Two strictly correlated electrons in a dome-shaped cloud with a dome-shaped core

In continuous three-dimensional space, two electrons have a density ρ that is the sum of a part ∝ (1 − r²/4) for r < 2, holding 1, and a part ∝ (1 − r²/36)^(3/2) for r < 6, holding 1. Pairs at distance d repel with w = 1/d. V is the least mean repulsion of any plan, a joint distribution of the two positions with density ρ.

Bounds on the repulsion are rounded outwards (lower ones down, upper ones up). Gaps come from the printed numbers.

The distance is at most r₁ + r₂, with equality on opposite sides of the centre. Its mean is therefore at most ∫rρ ≈ 1·1.25 + 1·3.492 = 4.742, and as w is falling and convex, V ≥ w(∫rρ) ≥ 0.210. Placing the second electron at −r₁ gives V ≤ ∫ρ/(4r) ≤ 0.320. Convexity also makes it best to match small radii with large ones, since swapping partners brings two distances closer together whenever one pair has both larger radii. With N(r) the mean number within r, the optimal plan has N(r₁) = t and N(r₂) = 2 − t, for t uniform in (0, 1). The two radii meet at r = 1.77.

To bound its energy, cut t into K equal slices. Since w is convex, a pair's mean repulsion in a slice is at least w at its mean distance (Jensen), and at most the chord of w there, drawn across all distances that the positions' ranges allow (w at the least, if they are unbounded). For K = 5, with the chords from unrounded radii:
t | inner radius | outer radius | mean distance | repulsion ≥ | ≤
0 to 0.2 | 0 to 0.882 | 4.55 to 6.00 | 0.652 + 5.02 | 0.1763 | 0.1841
0.2 to 0.4 | 0.882 to 1.15 | 3.88 to 4.55 | 1.02 + 4.21 | 0.1912 | 0.1929
0.4 to 0.6 | 1.15 to 1.35 | 3.23 to 3.88 | 1.2522 + 3.5603 | 0.2077 | 0.2095
0.6 to 0.8 | 1.35 to 1.55 | 2.46 to 3.23 | 1.452 + 2.867 | 0.2315 | 0.2345
0.8 to 1 | 1.55 to 1.77 | 1.77 to 2.46 | 1.6562 + 2.0271 | 0.2714 | 0.2754

Averaging over the slices, with the last upper bound standing for V in gap/V:
K | V ≥ | V ≤ | gap/V | time
1 | 0.210 | 0.349 | 64% | <0.01 s
2 | 0.2143 | 0.2366 | 10% | <0.01 s
5 | 0.21562 | 0.21928 | 1.7% | 0.01 s
20 | 0.215916 | 0.216179 | 0.12% | 0.04 s
100 | 0.2159323 | 0.2159456 | 0.0062% | 0.2 s
500 | 0.21593299 | 0.21593373 | 0.00034% | 0.8 s

The dual certificate is the Kantorovich potential u, with u′(r) = w′(r + f), where f is the partner's radius, and u(∞) = 0. Then u(r₁) + u(r₂) − w(d) is greatest on the plan, where it equals 0.426, so V = ∫ρu − 0.426. Uncertified values:
r | N(r) | f | w(r + f) | u(r) | u(f)
0.31 | 0.010 | 5.63 | 0.168 | 0.417 | 0.177
0.54 | 0.050 | 5.25 | 0.173 | 0.411 | 0.188
0.8 | 0.153 | 4.73 | 0.181 | 0.402 | 0.204
1 | 0.281 | 4.27 | 0.190 | 0.396 | 0.220
1.2 | 0.450 | 3.72 | 0.203 | 0.388 | 0.241
1.4 | 0.646 | 3.07 | 0.224 | 0.379 | 0.271
1.5 | 0.749 | 2.68 | 0.239 | 0.373 | 0.291
1.7 | 0.941 | 1.86 | 0.281 | 0.360 | 0.347
1.8 | 1.021 | 1.74 | 0.282 | 0.352 | 0.356
2.9 | 1.306 | 1.45 | 0.230 | 0.279 | 0.376
3.9 | 1.606 | 1.14 | 0.198 | 0.234 | 0.390
4.7 | 1.839 | 0.815 | 0.181 | 0.205 | 0.402